A ground-state bootstrap for a spin-½ chain of period two with YYX, ZXZ, ZX and Z terms

Each cell n ∈ ℤ has two spins ½, with Pauli matrices (Xₙ, Yₙ, Zₙ) and (X′ₙ, Y′ₙ, Z′ₙ), and

H = Σₙ [−Y′ₙYₙ₊₁X′ₙ₊₁ − 0.5 ZₙX′ₙZₙ₊₁ − 2 ZₙX′ₙ − 0.75 Z′ₙ].

Without a trial state, bound ⟨ZₙX′ₙ⟩ and the energy per cell, e, in every translation-invariant ground state.

Bounds are rounded outwards (lower ones down, upper ones up). Widths and percentages come from the printed bounds.

A ground state is stationary and no local operator A can lower its energy, so ⟨[H, A]⟩ = 0 and ⟨A†[H, A]⟩ ≥ 0. For example,

[H, Xₙ] = 2i(−2YₙX′ₙ − 0.5Zₙ₋₁X′ₙ₋₁Yₙ + Y′ₙ₋₁ZₙX′ₙ − 0.5YₙX′ₙZₙ₊₁),
[H, Zₙ] = 2i(−Y′ₙ₋₁XₙX′ₙ),
[H, X′ₙ] = 2i(−0.75Y′ₙ + Z′ₙYₙ₊₁X′ₙ₊₁),
[H, Z′ₙ] = 2i(2ZₙY′ₙ + Y′ₙ₋₁YₙY′ₙ + 0.5ZₙY′ₙZₙ₊₁ − X′ₙYₙ₊₁X′ₙ₊₁).

A semidefinite program over locally translation-invariant density matrices on four spins (ordered 1, 1′, 2, …) gives only ⟨ZₙX′ₙ⟩ ≥ −1. Each line adds one equation, or the real part of one inequality, rescaled and with its strings translated to the origin. It was picked for its gain and brevity, from up to 12 violated ones tried at that step. Its value at the previous optimum and the program's new bound follow. Any last steps that gained almost nothing are left out.
- A = Y₁: ⟨2Z₁X′₁ + Z₁X′₁Z₂⟩ ≥ 0 (was −2.00), and now ⟨ZₙX′ₙ⟩ ≥ −0.501.
- A = X′₁ + iY′₁: ⟨3Z′₁ + 4Z₁X′₁ + Z₁X′₁Z₂ + 4Y′₁Y₂X′₂⟩ ≥ 3 (was −1.00), and now ⟨ZₙX′ₙ⟩ ≥ −0.470.
- A = Z₁Y′₁: ⟨8Z′₁ − 3Z₁X′₁ + 2Z′₁Z₂⟩ = 0 (was 3.39), and now ⟨ZₙX′ₙ⟩ ≥ −0.353.
- A = Z₁Y′₁Z₂: ⟨2Z′₁ + 8Z′₁Z₂ − 3Z₁X′₁Z₂ + 4Z₁X₂X′₂⟩ = 0 (was −7.33), and now ⟨ZₙX′ₙ⟩ ≥ −0.250.

Starting afresh from ⟨ZₙX′ₙ⟩ ≤ 1:
- A = Z₁Y′₁: ⟨8Z′₁ − 3Z₁X′₁ + 2Z′₁Z₂⟩ = 0 (was −3.00), and now ⟨ZₙX′ₙ⟩ ≤ 0.958.
- A = Z₁Z′₁X₂Y′₂: ⟨8Y′₁X₂Y′₂ − 4Z₁X′₁Z₂Z′₂ + 3Z₁Z′₁X₂X′₂⟩ = 0 (was −1.10), and now ⟨ZₙX′ₙ⟩ ≤ 0.954.

Starting afresh from e ≤ 2.756:
- A = 3X₁ − iY₁: ⟨12X′₁ + 23Z₁X′₁ + 3X′₁Z₂ + 10Z₁X′₁Z₂ + 9Y′₁Y₂X′₂⟩ ≥ 0 (was −45.94), and now e ≤ 1.445.
- A = X′₁ + 2iY′₁: ⟨15Z′₁ + 32Z₁X′₁ + 8Z₁X′₁Z₂ + 20Y′₁Y₂X′₂⟩ ≥ 12 (was −25.63), and now e ≤ −0.453.
- A = Y₁: ⟨2Z₁X′₁ + Z₁X′₁Z₂⟩ ≥ 0 (was −0.92), and now e ≤ −0.505.

The state may be averaged over complex conjugation and over the Pauli strings that commute with H, which settles many equations. With the remaining ones that fit the window (for single strings A within it), and the inequalities of all A on k adjacent spins, the bounds are as follows. Widths are those of e, relative to the estimate |e| ≈ 2.71238 from the trial state below.

spins | k | equations | ⟨ZₙX′ₙ⟩ | e | width / |e| | time
4 | 1 | 10 | −0.200 to 0.948 | −2.750 to −0.658 | 77% | 0.1 s
5 | 2 | 44 | 0.883 to 0.920 | −2.71708 to −2.628 | 3.3% | 2 s

A matrix-product state of bond dimension 8 has ⟨ZₙX′ₙ⟩ = 0.9191 and proves e ≤ −2.71238. On five spins:

conditions | ⟨ZₙX′ₙ⟩
equations only | −0.921 to 0.921
equations, k = 1 | −0.104 to 0.921
equations, k = 2 | 0.883 to 0.920
e ≤ −2.71238 only | 0.882 to 0.938
equations, k = 2, e ≤ −2.71238 | 0.908 to 0.920

The interval from commutators, of width 0.037, is 1.5 times narrower than the one from the trial energy, of width 0.056. On five spins positivity alone gives e ≥ −2.71793, and commutators raise that to −2.71708, closing about 15% of its gap to −2.71238. Without a trial state, the best bounds are 0.883 ≤ ⟨ZₙX′ₙ⟩ ≤ 0.920 and −2.71708 ≤ e ≤ −2.628. They come from the first table's row for five spins. The programs' certificates are not printed.